The dipole moment μ_z of sulfine from density matrices under an energy cap

Sulfine, H₂CSO, has a symmetric H₂C–S unit in the yz plane, with z pointing from C to S, and O turned about z by τ from the +y side. It has C–H = 1.09 Å, C–S = 1.62 Å, S–O = 1.50 Å, ∠HCS = 119°, ∠CSO = 114° and τ = 0°. Ĥ is the Coulomb Hamiltonian of 8 electrons (24 more are frozen) in 8 orbitals: 2a″² 12a′² 13a′² 3a″² of Hartree–Fock (RHF) in cc-pVDZ, and the lowest 4 of the 5 virtual combinations closest to the STO-3G space. Its rounded integrals define a finite-basis problem, not the continuum one. Energies are in mEh, with totals counted from E(RHF) = −511.333 Eh. The Fock levels are 2a″ −560 (47% on S), 12a′ −534 (51% on O), 13a′ −422 (62% on O), 3a″ −370 (45% on C), 4a″ 132 (47% on C), 14a′ 439 (42% on S), 15a′ 495 (41% on S) and 16a′ 583 (47% on C). Percentages are uncertified weights of orbitals on sets of like atoms and, below, of vectors in excitations i → a of the RHF determinant (only the largest are listed).

ψ is the lowest of 900 ¹A′ states (in Cs), and A is the dipole moment μ_z, Σqz over all charges q, about the centre of nuclear charge (in D). Operators are projected on these states. Enclose ⟨A⟩ in ψ by semidefinite programs over the 583 elements of the one- and two-electron density matrices, given the electron number N, the spin S and an upper bound U on the energy. Bounds are rounded outwards. Widths are taken from the printed bounds; other table entries, intermediate steps and diagnostics use unrounded values.

The one-electron matrix of A has the rounded eigenvalues −4.17, −3.6, −3.06, −1.06, 1.1, 2.75, 6.13, 8.73, and the frozen electrons add 7.56. Filling the unrounded ones from either end with 4 pairs gives A₋ = −16.3 ≤ A ≤ A₊ = 45. Shell by shell, RHF gives 7.561 (frozen electrons) − 2×2.011 (2a″) − 2×1.772 (12a′) − 2×2.377 (13a′) + 2×0.991 (3a″) ≈ −2.78. Every state has ⟨O†O⟩ ≥ 0 for O ~ aa (D), a†a† (Q) and a†a (G), and ⟨O†O + OO†⟩ ≥ 0 for aaa (T1) and a†aa (T2). For O ~ a†a that keep its spin and spatial symmetry, the eigenstate ψ also obeys 13 Brillouin equations ⟨[Ĥ, O]⟩ = 0 (B) and, being the lowest, stability, ⟨[O†, [Ĥ, O]]⟩ ≥ 0 (St). So ⟨A⟩ lies between the extremes of A over all density matrices that pass these tests and have ⟨Ĥ⟩ ≤ U; no gap is needed. With U = −54.55, from full CI, verified dual solutions give these intervals, whose widths are in units of 0.330, the distance from RHF's −2.779 to the uncertified true −2.449:
conditions | largest block | seconds | energy ≥ | ⟨A⟩ | width
D and occupations ≤ 2 | 21 | 0.81 | −2601 | [−16.3, 27.1] | 130
DQ | 21 | 0.89 | −234 | [−6.7, 9.2] | 48
DQG | 34 | 2.8 | −59.0 | [−3.4, −1.3] | 6.4
DQG + B | 34 | 3.0 | −59.0 | [−2.63, −2.06] | 1.7
DQG + T1 + T2 | 260 | 130 | −54.74 | [−2.66, −2.23] | 1.3
DQG + T1 + T2 + B | 260 | 120 | −54.74 | [−2.50, −2.39] | 0.33

B removes 73% of the DQG width. It cannot raise the energy bound, since the relaxed set is closed under orbital rotations. T1 and T2 take the distance from that bound to U from 4.45 to 0.19, for which a square-root law predicts a width of 2.1×√(0.19/4.45) ≈ 0.43; it is 0.43. Keeping occupations between 0 and 2, DQG + B gives [−2.68, −1.88] without D, [−2.8, −1.5] without Q and [−3.2, 8.6] without G.

On states of this N and S, with the squares O†O sorted by O's spin, the DQG certificates read, with rounded multipliers, A + 3.4 ⪰ 0.116(U − Ĥ) + squares, whose mean in ψ includes 68% from singlet G, 12% from triplet G and 7.5% from singlet Q; and −1.3 − A ⪰ 0.117(U − Ĥ) + squares, whose mean in ψ includes 70% from singlet G, 12% from triplet G and 7.9% from singlet Q. DQG's extreme one-electron density matrices (uncertified) differ most in:
element | of A | at the minimum | in ψ | at the maximum
3a″–4a″ | 3.76 | −0.048 | 0.042 | 0.143
13a′–15a′ | 2.17 | −0.010 | 0.012 | 0.037
12a′–14a′ | 1.85 | −0.047 | −0.023 | −0.002
2a″–4a″ | 0.91 | −0.084 | −0.067 | −0.055
The minimum has |⟨[Ĥ, O]⟩| = 120 for the rotation of 3a″ into 4a″, and a violated doublet T2 condition, led by a†(2a″) a(3a″) a(4a″). The maximum has |⟨[Ĥ, O]⟩| = 120 for the rotation of 3a″ into 4a″, and a violated doublet T2 condition, led by a†(2a″) a(3a″) a(4a″).

Looser caps give these intervals, beside the extremes over genuine states under the same cap:
cap U | all ¹A′ states (uncertified) | DQG | DQG + B | DQG + B + St
none | – | [−16.3, A₊] | [−8.6, 44.3] | [−5.9, 22.8]
0 (RHF) | [−6.0, 1.2] | [−6.2, 1.4] | [−3.3, −0.8] | [−3.3, −0.8]
−51.6 (CISD) | [−3.3, −1.6] | [−3.7, −1.0] | [−2.69, −1.96] | [−2.69, −1.96]
−54.55 (full CI) | [−2.491, −2.407] | [−3.4, −1.3] | [−2.63, −2.06] | [−2.63, −2.06]

Under the RHF and CISD caps, DQG + B gives a narrower interval than perfect knowledge of which density matrices belong to states would. With no cap, B and St leave 47% of DQG's interval, and B alone 86%. The RHF value, −2.779, is first excluded by DQG + B, and DQG + T1 + T2 + B proves that correlation in this space raises ⟨A⟩ by 0.27 to 0.39 D. ⟨A⟩ is negative, as DQG is the first to prove.